Building a superpotential for the exponential-cosine screened Coulomb potential, one function at a time

In the continuum in three dimensions, H = −½∇² + V(r) in atomic units, with V(r) = −e^(−0.05r) cos(0.05r)/r. Bound the lowest level E with ℓ = 0 and with ℓ = 1 by factorizing H. Errors are relative to the binding energy.

Bounds are rounded outwards (lower ones down, upper ones up). Errors come from the printed numbers, unless stated otherwise.

For ℓ = 0 and any φ(r), let A = d/dr − 1/r + φ. On reduced radial functions H = ½A†A + L, where L = V + ½(φ′ + 2φ/r − φ²), so E ≥ inf L (Barta), as A†A ≥ 0. If the solution of Au = 0 has a finite norm and energy, it gives the upper bound ⟨L⟩. Maximizing inf L is a convex problem. Of 27 candidate terms, each step adds the one that does best and can be rounded and proved in interval arithmetic, with near ties going to the shorter formula. A few of the others, picked by rank, are compared with it, using unrounded and uncertified optima. The tables give each step's bounds, L at a few radii, and the time to round and prove the lower bound. Errors are measured from the middle of the node count's interval.

1. Alone, a constant leaves an error of 11%. Using 1/(5 + r) instead would make it 1.7 times as large, and using e^(−0.2r) instead would make it 2.0 times as large. With φ = 1, L = 1/r − 0.5 − cos(0.05r)e^(−0.05r)/r ≥ −0.5, tightest at r = ∞. Here u = r exp(−r).
2. Adding 1/(5 + r) removes 92% of the error. That gain would be 99% as large with e^(−0.2r), 54% with 1/r and under 1% with r e^(−r). With φ = 0.952 + 0.3/(5 + r), L = 0.952/r − 0.453152 − cos(0.05r)e^(−0.05r)/r + 0.3/(r(5 + r)) − 0.2856/(5 + r) − 0.195/(5 + r)² ≥ −0.4543, tightest at r ≈ 1.0. Here u = r (5 + r)^(−0.3) exp(−0.952r).
3. Adding r e^(−0.2r) removes 95% of the error. That gain would be 99.8% as large with r/(25 + r²), 88% with r/√(4 + r²) and under 1% with 1/r. With φ = 0.949 + 0.255/(5 + r) + 0.01r e^(−0.2r), L = 0.949/r − 0.4503005 − cos(0.05r)e^(−0.05r)/r + 0.015e^(−0.2r) − 0.01049r e^(−0.2r) + 0.255/(r(5 + r)) − 0.241995/(5 + r) − 0.00005r²e^(−0.4r) − 0.00255r e^(−0.2r)/(5 + r) − 0.1600125/(5 + r)² ≥ −0.45032, tightest at r ≈ 0, 1.2 and ∞.
4. Adding r e^(−0.25r²) removes 72% of the error. That gain would be 91% as large with e^(−0.2r). With φ = 0.9488 + 0.256/(5 + r) + 0.0109r e^(−0.2r) − 0.00073r e^(−0.25r²), φ′ = −0.256/(5 + r)² + 0.00218(5 − r)e^(−0.2r) + 0.000365(r² − 2)e^(−0.25r²) and L ≥ −0.450175, tightest at r ≈ 0.71 and 2.1.

A validated node count gives −0.450117467 < E < −0.450117466.
step | lower | error | upper | error | L(0.2) | L(0.67) | L(1.3) | L(2.4) | L(5) | time
1 | −0.5 | 11% | −0.450117421 | 0.000010% | −0.450 | −0.450 | −0.450 | −0.450 | −0.451 | 7 ms
2 | −0.4543 | 0.93% | −0.450101 | 0.0037% | −0.4168 | −0.4523 | −0.4538 | −0.4486 | −0.4382 | 40 ms
3 | −0.45032 | 0.045% | −0.45011687 | 0.00013% | −0.45026 | −0.45028 | −0.45031 | −0.44996 | −0.44653 | 90 ms
4 | −0.450175 | 0.013% | −0.45011728 | 0.000041% | −0.450140 | −0.450174 | −0.450160 | −0.450162 | −0.44776 | 0.2 s

Refitting without one term multiplies the final unrounded error by 23 (a constant), 920 (1/(5 + r)), 35 (r e^(−0.2r)) and 3.5 (r e^(−0.25r²)).

For ℓ = 1, L = V + ½(φ′ + 4φ/r − φ²).

1. Alone, 1/(20 + r) leaves an error of 13%. Using e^(−0.05r) instead would make it 1.2 times as large, and using 1/√r instead would make it 3.8 times as large. With φ = 12/(20 + r), L = −cos(0.05r)e^(−0.05r)/r + 24/(r(20 + r)) − 78/(20 + r)² ≥ −0.0861, tightest at r ≈ 3.9. Here u = r² (20 + r)⁻¹².
2. Adding r/√(100 + r²) removes 98% of the error. That gain would be 99.9% as large with r e^(−0.05r). With φ = 10.1/(20 + r) + 0.205r/√(100 + r²), L = −cos(0.05r)e^(−0.05r)/r + 0.5125/√(100 + r²) + 20.2/(r(20 + r)) − 0.0210125r²/(100 + r²) − 2.0705r/((20 + r)√(100 + r²)) − 56.055/(20 + r)² − 0.1025r²/(100 + r²)^(3/2) ≥ −0.07631, tightest at r ≈ 2.2 and 6.1. Here u = r² (20 + r)^(−10.1) exp(−0.205√(100 + r²)).
3. Adding a constant removes 72% of the error. That gain would be 55% as large with r e^(−0.01r²). With φ = 4.1/(20 + r) + 0.077r/√(100 + r²) + 0.29795, φ′ = −4.1/(20 + r)² + 7.7/(100 + r²)^(3/2) and L ≥ −0.076129, tightest at r ≈ 2.6 and 6.9.

A validated node count gives −0.076059013 < E < −0.076059012.
step | lower | error | upper | error | L(1) | L(2.8) | L(4.7) | L(7.3) | L(10) | time
1 | −0.0861 | 13% | −0.0748 | 1.7% | 0.0159 | −0.0816 | −0.0847 | −0.0731 | −0.0599 | 10 ms
2 | −0.07631 | 0.33% | −0.0760534 | 0.0074% | −0.07437 | −0.07624 | −0.07621 | −0.07619 | −0.07487 | 60 ms
3 | −0.076129 | 0.092% | −0.07605887 | 0.00019% | −0.07462 | −0.076125 | −0.076083 | −0.076126 | −0.075924 | 0.1 s

At step 3 the dual optimum (uncertified), the lowest-energy distribution that these terms can't rule out, puts probabilities 0.450, 0.547 and 0.003 at r ≈ 2.67, 6.90 and 81.5. Its ⟨r⟩ ≈ 5.22 and ⟨V⟩ ≈ −0.199 compare with the true 5.05 and −0.199.

These factorizations alone put the excitation energy between 0.37398 and 0.37412.